Ranking 5 shapes of H₅⁴⁺

Shape I: Sites 1–5 are fixed at (0,1,0), (1,0,0), (2,1,0), (2,2,1) and (3,0,0), in units of 2.8/√2.
Shape II: Sites 1–5 are fixed at (0,0,1), (0,1,0), (1,0,0), (2,0,1) and (3,1,1), in units of 2.8/√2.
Shape III: Sites 1–5 are fixed at (0,0,1), (1,1,0), (2,2,1), (3,3,2) and (4,4,1), in units of 2.8/√3.
Shape IV: Sites 1–5 are fixed in the xy plane at (0,1), (2,1), (3,0), (4,1) and (6,1), with x in units of 1.4 and y in units of 1.4√3.
Shape V: Sites 1–5 are fixed at (0,1,0), (1,0,0), (1,1,0), (1,1,1) and (1,1,2), in units of 2.8.
Each site holds a proton. An electron in ℝ³ has H = −½Δ − Σ Zᵢ/rᵢ in atomic units, Zᵢ being the 5 charges and rᵢ its distances to them. How do I, II, III, IV and V rank by the ground energy E, and by E + U with the nuclear repulsion U?

Bounds are rounded outwards (lower ones down, upper ones up). Differences and the percentage come from the printed bounds.

First, each one's point group, its repulsion, and the upper bound from an atomic orbital exp(−Zᵢrᵢ) on the best site:
I (C₁): U = 4/2.8 + 2/√15.68 + 3/√23.52 + 1/√39.2 is in [2.711956, 2.711957]. Site 3 feels the potential 3/2.8 + 1/3.96 ≈ 1.32, and gives E ≤ −1.80.
II (C₁): U = 5/2.8 + 1/√15.68 + 2/√23.52 + 2/√39.2 is in [2.770083, 2.770084]. Site 3 feels the potential 3/2.8 + 1/4.85 ≈ 1.28, and gives E ≤ −1.76.
III (C₂h): U = 4/2.8 + 2/√(62.72/3) + 1/5.6 + 2/√(148.96/3) + 1/√(250.88/3) is in [2.437732, 2.437733]. Site 3 feels the potential 2/2.8 + 2/4.57 ≈ 1.15, and gives E ≤ −1.64.
IV (C₂v): U = 5/2.8 + 2/√23.52 + 2/5.6 + 1/8.4 is in [2.674297, 2.674298]. Site 2 feels the potential 3/2.8 + 1/5.6 ≈ 1.25, and gives E ≤ −1.73.
V (Cs): U = 4/2.8 + 3/√15.68 + 1/5.6 + 2/√39.2 is in [2.684195, 2.684196]. Site 3 feels the potential 3/2.8 + 1/5.6 ≈ 1.25, and gives E ≤ −1.73.

By Lieb's monotonicity theorem, E can't fall if none of the 10 distances shrinks. No matching of equal nuclei does that for any two of I, II, III, IV and V.

Write E = −k²/2. Relative to −½Δ + k²/2, each k/rᵢ has the eigenvalue 1/n on the nth shell of Sturmians (hydrogen orbitals with exponent k) about its site. Raising these to 1/(N+1) past shell N can only strengthen the attraction, and dropping them only weaken it, so finite matrices enclose E (Birman–Schwinger). The table has these enclosures, and how many of the 10 pairs they order.
N | I | II | III | IV | V | by E | by E+U | time
2 | [−2.76, −1.10] | [−2.77, −1.15] | [−2.76, −0.99] | [−2.77, −1.13] | [−2.77, −1.11] | 0 | 0 | 0.2 s
4 | [−1.97, −1.66] | [−2.01, −1.66] | [−1.89, −1.40] | [−2.00, −1.61] | [−1.98, −1.64] | 0 | 0 | 0.2 s
6 | [−1.902, −1.844] | [−1.916, −1.826] | [−1.75, −1.61] | [−1.904, −1.806] | [−1.889, −1.800] | 4 | 1 | 0.4 s
9 | [−1.886, −1.868] | [−1.897, −1.876] | [−1.718, −1.685] | [−1.883, −1.859] | [−1.869, −1.847] | 5 | 8 | 3.2 s

N = 9 leaves open I/II, I/IV, I/V, II/IV, IV/V in E, and I/V, IV/V in E + U. The ground state is invariant under its point group, and the same shells give a floor ρ under the second invariant level. So an invariant Gaussian trial function with variance σ² has Temple's E ≥ ⟨H⟩ − σ²/(ρ − ⟨H⟩).
I: 565 functions (16 s) give E ≤ ⟨H⟩ ≤ −1.8794361 and σ² ≤ 2.15×10⁻⁵; with ρ = −1.64, E(I) ≥ −1.8794361 − 2.15×10⁻⁵/0.2394361 ≥ −1.879526.
II: 565 functions (16 s) give E ≤ ⟨H⟩ ≤ −1.888792 and σ² ≤ 4.00×10⁻⁵; with ρ = −1.67, E(II) ≥ −1.888792 − 4.00×10⁻⁵/0.218792 ≥ −1.88898.
IV: 224 functions (10 s) give E ≤ ⟨H⟩ ≤ −1.874443 and σ² ≤ 5.77×10⁻⁵; with ρ = −1.52, E(IV) ≥ −1.874443 − 5.77×10⁻⁵/0.354443 ≥ −1.87461.
V: 359 functions (13 s) give E ≤ ⟨H⟩ ≤ −1.860992 and σ² ≤ 2.52×10⁻⁵; with ρ = −1.64, E(V) ≥ −1.860992 − 2.52×10⁻⁵/0.220992 ≥ −1.86111.

With the best bounds above, the differences in E are I − II in [0.00926, 0.00955], IV − I in [0.00482, 0.00509], V − IV in [0.01333, 0.01362] and III − V in [0.142, 0.177]. So II < I < IV < V < III. The widest enclosure is 19% of the least difference between II and III, 0.170792. Despite a smaller U, IV binds the electron better than V. The single orbitals wrongly put I below II. The differences in E + U are IV − III in [0.046, 0.081], V − IV in [0.02323, 0.02352], I − V in [0.00922, 0.00944] and II − I in [0.04858, 0.04887]. So III < IV < V < I < II.